Ground state of a quantum graph with two independent loops and four Dirichlet ends

The wires are AB, BC, CD, CI, DE, DF, EG, FH, GI, HI, HJ, BO, EO, FO, GO of length 1. On each, the Hamiltonian is −d²/dx². At an end marked O, ψ = 0. At the vertices A to J, ψ is continuous and its outgoing slopes add up to zero. Bound the lowest level λ₁.

Bounds are rounded outwards (lower ones down, upper ones up), and the tabulated energies are rounded up. Gaps come from the printed bounds.

The total length is 15, and cutting AB or HJ would isolate a part from O, so rearrangement onto an interval with one free end gives λ₁ ≥ π²/900 ≥ 0.0109.

The torsion function w solves −w″ = 1. Its vertex values, named after the vertices, obey Σ(own − neighbour's)/ℓ = Σℓ/2, summed over a vertex's wires, of lengths ℓ:

2A − 2B = 1
−2A + 6B − 2C = 3
−2B + 6C − 2D − 2I = 3
−2C + 6D − 2E − 2F = 3
−2D + 6E − 2G = 3
−2D + 6F − 2H = 3
−2E + 6G − 2I = 3
−2F + 6H − 2I − 2J = 3
−2C − 2G − 2H + 6I = 3
−2H + 2J = 1

So (A, B, C, D, E, F, G, H, I, J) = (930, 808, 1128, 1035, 718, 893, 753, 1278, 1175, 1400)/244.

wire | ℓ | w, with x from the first end | maximum | ∫w | ∫w²
AB | 1 | 465/122 − x²/2 | 3.811 at A | 3.6448 | 13.307
BC | 1 | 202/61 + 221x/122 − x²/2 | 4.623 at C | 4.0505 | 16.552
CD | 1 | 282/61 + 29x/244 − x²/2 | 4.630 at x = 29/244 | 4.5157 | 20.405
CI | 1 | 282/61 + 169x/244 − x²/2 | 4.863 at x = 169/244 | 4.8026 | 23.069
DE | 1 | 1035/244 − 195x/244 − x²/2 | 4.242 at D | 3.6755 | 13.652
DF | 1 | 1035/244 − 5x/61 − x²/2 | 4.242 at D | 4.0342 | 16.304
EG | 1 | 359/122 + 157x/244 − x²/2 | 3.150 at x = 157/244 | 3.0977 | 9.599
FH | 1 | 893/244 + 507x/244 − x²/2 | 5.238 at H | 4.5321 | 20.749
GI | 1 | 753/244 + 136x/61 − x²/2 | 4.816 at I | 4.0342 | 16.525
HI | 1 | 639/122 + 19x/244 − x²/2 | 5.241 at x = 19/244 | 5.1100 | 26.128
HJ | 1 | 639/122 + x − x²/2 | 5.738 at J | 5.5710 | 31.059
BO | 1 | 202/61 − 343x/122 − x²/2 | 3.311 at B | 1.7391 | 3.940
EO | 1 | 359/122 − 149x/61 − x²/2 | 2.943 at E | 1.5546 | 3.140
FO | 1 | 893/244 − 771x/244 − x²/2 | 3.660 at F | 1.9133 | 4.778
GO | 1 | 753/244 − 631x/244 − x²/2 | 3.086 at G | 1.6264 | 3.440

For a positive function, the least value of −w″/w is a lower bound (Barta), so λ₁ ≥ 1/max w ≥ 0.1742. As a trial state, w gives λ₁ ≤ ∫w/∫w² ≈ 53.902/222.65, at most 0.2421.

Grounding one more vertex (ψ = 0 there) gives a lowest level of at most λ₂. The new torsion function peaks at 220/41 for A, 4.940 for B, 40/11 for C, 3.754 for D, 4.694 for E, 3.258 for F, 4.372 for G, 2.924 for H, 2.466 for I and 3.681 for J. With I grounded it has A = 180/73, B = 287/146, C = 141/73, D = 170/73, E = 237/146, F = 141/73, G = 76/73, H = 287/146, J = 180/73 and peaks at A and at J, so Barta gives λ₂ ≥ 0.405.

With more digits, the energy of w is 53.9016/222.646 ≈ 0.242096, and its variance is 15/222.646 − 0.242096² ≈ 0.008761. Temple's bound is 0.242096 − 0.008761/(0.405 − 0.242096), so λ₁ ≥ 0.1883, above Barta's 0.1742. Each further step solves −v″ = w and replaces w by v. The table gives its energy and variance, and Temple's bound both with λ₂ ≥ 0.405 and with λ₂ ≥ 0.696, which an exact count of levels proves.

step | upper | variance | lower, with 0.405 | with 0.696 | smaller gap/upper | time so far
1 | 0.2421 | 0.008761 | 0.1883 | 0.2227 | 8.0% | <1 ms
2 | 0.23860 | 0.000144 | 0.23773 | 0.23828 | 0.13% | 2 ms
3 | 0.2383826 | 1.18×10⁻⁵ | 0.238311 | 0.238356 | 0.011% | 4 ms
4 | 0.2383616 | 1.23×10⁻⁶ | 0.2383542 | 0.2383589 | 0.0011% | 6 ms